Two spins coupled to one boson mode

X and Z are Pauli matrices, a string is a product of them, and a annihilates a boson. Enclose the lowest eigenvalue E₀ of
  (a) H = −Z₁Z₂ − X₁ − 4X₂ + 4a†a + (a + a†)(Z₁ + Z₂)
  (b) H = Z₁Z₂ − X₁ − X₂ + a†a + (a + a†)(2Z₁ + Z₂)
  (c) H = Z₁Z₂ − 4X₁ − 4X₂ + 4a†a + (a + a†)(Z₁ + Z₂)
  (d) H = −Z₁Z₂ − X₁ − 2X₂ + a†a + (a + a†)(Z₁ + 2Z₂)

Bounds are rounded outwards (lower ones down, upper ones up). Percentages come from the rounded numbers as printed.

(a) A mode of frequency ω that couples to a spin operator Q has ωa†a + (a + a†)Q = ω(a + Q/ω)†(a + Q/ω) − Q²/ω. The first term is nonnegative, and is dropped. Here Q²/ω is
  (Z₁ + Z₂)²/4 = 1/2 + (1/2)Z₁Z₂, for a
so H ≥ −1/2 + K, with K = −(3/2)Z₁Z₂ − X₁ − 4X₂. On any set of mutually anticommuting strings P, Σ⟨P⟩² ≤ 1, because the operator Σ⟨P⟩P has the mean Σ⟨P⟩² and squares to that same number. These inequalities can be added with weights. The weighted sets
  1 × {Z₁Z₂, X₁}
  4 × {Z₁Z₂, X₂}
add up to 5⟨Z₁Z₂⟩² + ⟨X₁⟩² + 4⟨X₂⟩² ≤ 5. By Cauchy–Schwarz, with each squared coupling divided by its coefficient in that sum,
  ⟨K⟩² ≤ 5·((9/4)/5 + 1 + 16/4) = 109/4,
so E₀ ≥ −1/2 − √109/2 ≥ −5.7202.

For an upper bound, give the spins (⟨Z⟩, ⟨X⟩) = (0.6, 0.8), (0.28, 0.96), so that ⟨Q⟩ is 0.88 for a. A coherent state with a = −⟨Q⟩/ω adds −⟨Q⟩²/ω, and ⟨H⟩ = −0.6·0.28 − 0.8 − 4·0.96 − 0.25·0.7744 = −5.0016.

Hence −5.7202 ≤ E₀ ≤ −5.0016, a gap of 14% of the trial energy's depth below the mean over all spin states with no bosons (at 0). Numerically (uncertified) E₀ ≈ −5.4592, so the upper bound has 64% of the slack.

(b) Here Q²/ω is
  (2Z₁ + Z₂)²/1 = 5 + 4Z₁Z₂, for a
so H ≥ −5 + K, with K = −3Z₁Z₂ − X₁ − X₂. The weighted sets
  1 × {Z₁Z₂, X₁}
  1 × {Z₁Z₂, X₂}
add up to 2⟨Z₁Z₂⟩² + ⟨X₁⟩² + ⟨X₂⟩² ≤ 2. By Cauchy–Schwarz,
  ⟨K⟩² ≤ 2·(9/2 + 1 + 1) = 13,
so E₀ ≥ −5 − √13 ≥ −8.6056.

For an upper bound, give the spins (⟨Z⟩, ⟨X⟩) = (−1, 0), (−0.96, 0.28), so that ⟨Q⟩ is −2.96 for a. Then ⟨H⟩ = (−1)·(−0.96) − 0.28 − 8.7616 = −8.0816.

Hence −8.6056 ≤ E₀ ≤ −8.0816, a gap of 6.5% of the trial energy's depth below the mean over all spin states with no bosons (at 0). Numerically E₀ ≈ −8.1506, so the lower bound has 87% of the slack.

(c) Here Q²/ω is
  (Z₁ + Z₂)²/4 = 1/2 + (1/2)Z₁Z₂, for a
so H ≥ −1/2 + K, with K = (1/2)Z₁Z₂ − 4X₁ − 4X₂. The weighted sets
  1 × {Z₁Z₂, X₁}
  1 × {Z₁Z₂, X₂}
add up to 2⟨Z₁Z₂⟩² + ⟨X₁⟩² + ⟨X₂⟩² ≤ 2. By Cauchy–Schwarz,
  ⟨K⟩² ≤ 2·((1/4)/2 + 16 + 16) = 257/4,
so E₀ ≥ −1/2 − √257/2 ≥ −8.5157.

For an upper bound, give the spins (⟨Z⟩, ⟨X⟩) = (0, 1), (0, 1), so that ⟨Q⟩ is 0 for a. Then ⟨H⟩ = −4 − 4 = −8.

Hence −8.5157 ≤ E₀ ≤ −8, a gap of 6.4% of the trial energy's depth below the mean over all spin states with no bosons (at 0). Numerically E₀ ≈ −8.2033, so the lower bound has 61% of the slack.

(d) Here Q²/ω is
  (Z₁ + 2Z₂)²/1 = 5 + 4Z₁Z₂, for a
so H ≥ −5 + K, with K = −5Z₁Z₂ − X₁ − 2X₂. The weighted sets
  1 × {Z₁Z₂, X₁}
  2 × {Z₁Z₂, X₂}
add up to 3⟨Z₁Z₂⟩² + ⟨X₁⟩² + 2⟨X₂⟩² ≤ 3. By Cauchy–Schwarz,
  ⟨K⟩² ≤ 3·(25/3 + 1 + 4/2) = 34,
so E₀ ≥ −5 − √34 ≥ −10.8310.

For an upper bound, give the spins (⟨Z⟩, ⟨X⟩) = (−0.96, 0.28), (−0.96, 0.28), so that ⟨Q⟩ is −2.88 for a. Then ⟨H⟩ = −(−0.96)·(−0.96) − 0.28 − 2·0.28 − 8.2944 = −10.056.

Hence −10.8310 ≤ E₀ ≤ −10.056, a gap of 7.7% of the trial energy's depth below the mean over all spin states with no bosons (at 0). Numerically E₀ ≈ −10.2305, so the lower bound has 77% of the slack.